Relaxation rate of a facilitated spin chain with additive rates

In equilibrium the sites of an infinite chain independently hold 0 or 1, with probabilities 1/5 and 4/5. Site i is redrawn at a rate equal to the number of the sets {i + 1} and {i + 3} that hold only 1's. Bound the generator's gap Δ.

All bounds are rounded outwards (lower ones down, upper ones up). The percentage width comes from the printed bounds, as does the percentage after “at least”, which is rounded down.

Minus the generator is H = Σhᵢ, where hᵢ = g(1 − average over site i), and the rate g depends on the context, which is written with a dot for that site. A site with 111 on its right is always mobile, so that string can spread to free any site, and only constants are invariant.

On 2 free sites (in parentheses) between fixed ones, the nonzero blocks of H are
(00,01,10,11)001 (and 1 more with this spectrum): [[4,−4,0,0], [−1,5,0,−4], [0,0,4,−4], [0,−1,−1,2]]/5, characteristic polynomial x(x − 1)(5x² − 10x + 4), eigenvalues 0, (5 − √5)/5, 1, (5 + √5)/5
(00,10)010 (and 1 more with this spectrum): [[4,−4], [−1,1]]/5, eigenvalues 0, 1
(00,01,10,11)011 (and 1 more with this spectrum): [[8,−4,−4,0], [−1,9,0,−8], [−1,0,5,−4], [0,−2,−1,3]]/5, characteristic polynomial x(x − 1)(5x² − 20x + 19), eigenvalues 0, 1, (10 − √5)/5, (10 + √5)/5
(00,01,10,11)101: [[8,−8,0,0], [−2,6,0,−4], [0,0,8,−8], [0,−1,−2,3]]/5, characteristic polynomial x(x − 2)(5x² − 15x + 8), eigenvalues 0, (15 − √65)/10, 2, (15 + √65)/10
(00,01,10,11)111: [[12,−8,−4,0], [−2,10,0,−8], [−1,0,9,−8], [0,−2,−2,4]]/5, characteristic polynomial x(x − 2)(5x² − 25x + 28), eigenvalues 0, (25 − √65)/10, 2, (25 + √65)/10
(01,11)010: [[8,−8], [−2,2]]/5, eigenvalues 0, 2

On 3 free sites, the slowest blocks of H are
(000,001,010,011,100,101,110,111)001: [[4,−4,0,0,0,0,0,0], [−1,5,0,−4,0,0,0,0], [0,0,8,−4,0,0,−4,0], [0,−1,−1,6,0,0,0,−4], [0,0,0,0,4,−4,0,0], [0,0,0,0,−1,5,0,−4], [0,0,−1,0,0,0,5,−4], [0,0,0,−1,0,−1,−1,3]]/5, characteristic polynomial x(x − 1)²(5x² − 10x + 4)(25x³ − 100x² + 115x − 32), eigenvalues 0, 0.409, (5 − √5)/5, 1 (×2), (5 + √5)/5, …
(000,010,100,110)010 (and 1 more with this spectrum): [[4,−4,0,0], [−1,5,0,−4], [0,0,4,−4], [0,−1,−1,2]]/5, characteristic polynomial x(x − 1)(5x² − 10x + 4), eigenvalues 0, (5 − √5)/5, 1, (5 + √5)/5
(000,001,010,011,100,101,110,111)100: [[8,−4,0,0,−4,0,0,0], [−1,9,0,−4,0,−4,0,0], [0,0,12,−4,0,0,−8,0], [0,−1,−1,10,0,0,0,−8], [−1,0,0,0,5,−4,0,0], [0,−1,0,0,−1,6,0,−4], [0,0,−2,0,0,0,6,−4], [0,0,0,−2,0,−1,−1,4]]/5, characteristic polynomial x(x − 1)(x − 2)(5x² − 10x + 4)(25x³ − 175x² + 390x − 272), eigenvalues 0, (5 − √5)/5, 1, 1.41, (5 + √5)/5, …

A short certificate, checked exactly, is M = {h₁,h₂} + 0.4{h₁,h₃} + 0.6{h₂,h₄} + {h₁,h₄} + ΣᵢΣ_P aᵢ(P) g(P) Pᵢ ≥ 0, where h = Σg(P) P, with one projector P for each context:
context | g | a₁, a₂, a₃, a₄ | g − Σa
·001 | 1 | 0, −0.3, 0.3, 0.48 | 0.52
·011 | 1 | −0.2, 0.4, 0.2, 0.08 | 0.52
·100 | 1 | 0.01, 0.45, 0.01, 0.01 | 0.52
·101 | 2 | 0.6, 0.3, 0.4, 0.18 | 0.52
·110 | 1 | 0.45, 0.01, 0.01, 0.01 | 0.52
·111 | 2 | 0.9, 0.2, 0.2, 0.18 | 0.52
The anticommutators have total weight 1 at each distance up to 3, as in H², and farther terms commute and have products ≥ 0. So the translates of M add up to at most H² − 0.52H, and Δ ≥ 0.52.

Upper bounds. A test function Σₓe^(ikx)uₓ gives Δ ≤ f/S, its Dirichlet form over its variance, per site. Below, [w] is 1 where the string w occurs and 0 elsewhere. For u = [10] at k = π, f sums probability × rate × |change|² over one direction of each move that contributes: 0(1→0)001 16/3125 × 1/5 × 1; 0(1→0)011 64/3125 × 1/5 × 1; 1(1→0)001 64/3125 × 1/5 × 4; 1(1→0)011 256/3125 × 1/5 × 4; 1(1→0)100 64/3125 × 1/5 × 1; 1(1→0)101 256/3125 × 2/5 × 1; 1(1→0)110 256/3125 × 1/5 × 1; 1(1→0)111 1024/3125 × 2/5 × 1. S is the Fourier sum of the covariances at all distances, and both come from unrounded values. The best few distinct bounds from each length of string, with k the best multiple of π/2 or π/3 for each u:
u | mean | covariance at distance 0, 1, … | k | S | f | Δ ≤
[0] | 1/5 | 4/25 | 0 | 4/25 | 32/125 | 8/5
[00] | 1/25 | 24/625, 4/625 | 0 | 32/625 | 272/3125 | 17/10
[10] | 4/25 | 84/625, −16/625 | π | 116/625 | 848/3125 | 212/145
[101] | 16/125 | 0.112, −256/15625, 64/15625 | π | 0.1526 | 0.2523 | 1.66
[110] | 16/125 | 0.112, −256/15625, −256/15625 | π | 1744/15625 | 15952/78125 | 997/545
[1110] | 64/625 | 0.0919, −0.0105, −0.0105, −0.0105 | π | 0.113 | 128/625 | 1.82
[11101] | 256/3125 | 0.0752, −0.00671, −0.00671, −0.00671, … | π | 0.09199 | 0.1846 | 2.01
[000000] | 1/15625 | 0.0000640, 0.0000128, 2.56×10⁻⁶, 5.08×10⁻⁷, … | 0 | 23424/244140625 | 1952/9765625 | 25/12
Optimizing u on 2, 3, 7, 9 sites (2, 4, 64, 256 parameters, 0.4 s) gives Δ ≤ 1.46, 1.46, 1.26, 1.26.

Lower bounds. Let εₘ be the least nonzero level of m consecutive terms with the worst fixed boundary. Terms more than 3 apart commute, so their products are ≥ 0, and ‖h‖ ≤ 2. Squaring the block and adding its translates, as Knabe did, then gives Δ ≥ (mεₘ − 3² × 2)/(m − 3), which no length below makes positive. More flexibly, a semidefinite program makes Σᵢⱼhᵢhⱼ/(m − |i − j|) − γΣhᵢ/m + Y⊗1 − 1⊗Y ≥ 0 on the block, where Y acts on the excited states of m − 1 terms, within each class of strings that they connect. Over all translates Y cancels and only distant products are missing, so H² ≥ γH and Δ ≥ γ.
m | largest matrix | εₘ ≥ | that boundary | unknowns in Y | γ | seconds
4 | 16 | 0.4086 | …001 | 187 | 0.552 | 0.05
5 | 32 | 0.4086 | …001 | 811 | 0.552 | 0.2
6 | 64 | 0.4086 | …001 | 3371 | 0.552 | 6
7 | 128 | 0.4086 | …001 | – | not run | 0.05
8 | 256 | 0.4086 | …001 | – | not run | 0.2

What mattered at m = 5. Each version of that inequality is limited by a worst block state (uncertified), whose products at distance 0, 1, … add up to about the best γ, in units of its energy. With Y = 0 it has ≈0, 12, 38, 38, 12% of its energy on successive terms (averaged over degenerate states), whereas Y forces equal shares.
version | % of its energy in the leading contexts | products by distance | γ
Y = 0 | ·100: 54, ·001: 24, ·110: 22 | 1.000, −0.752, 0.019, ≈0, ≈0 | 0.266
no products beyond distance 3 | ·100: 50, ·110: 50 | 1.000, −0.447, ≈0, ≈0 | 0.552
full | ·100: 50, ·110: 50 | 1.000, −0.447, ≈0, ≈0, ≈0 | 0.552

So 0.552 ≤ Δ ≤ 1.26, a width of 56% of the upper bound. The level ε₈ ≤ 0.4087, with ≈0, ≈0, ≈0, ≈0, 12, 38, 38, 12% of its energy on successive terms (averaged over its degenerate states), lies at least 25% below Δ: the ends put it inside the bulk gap.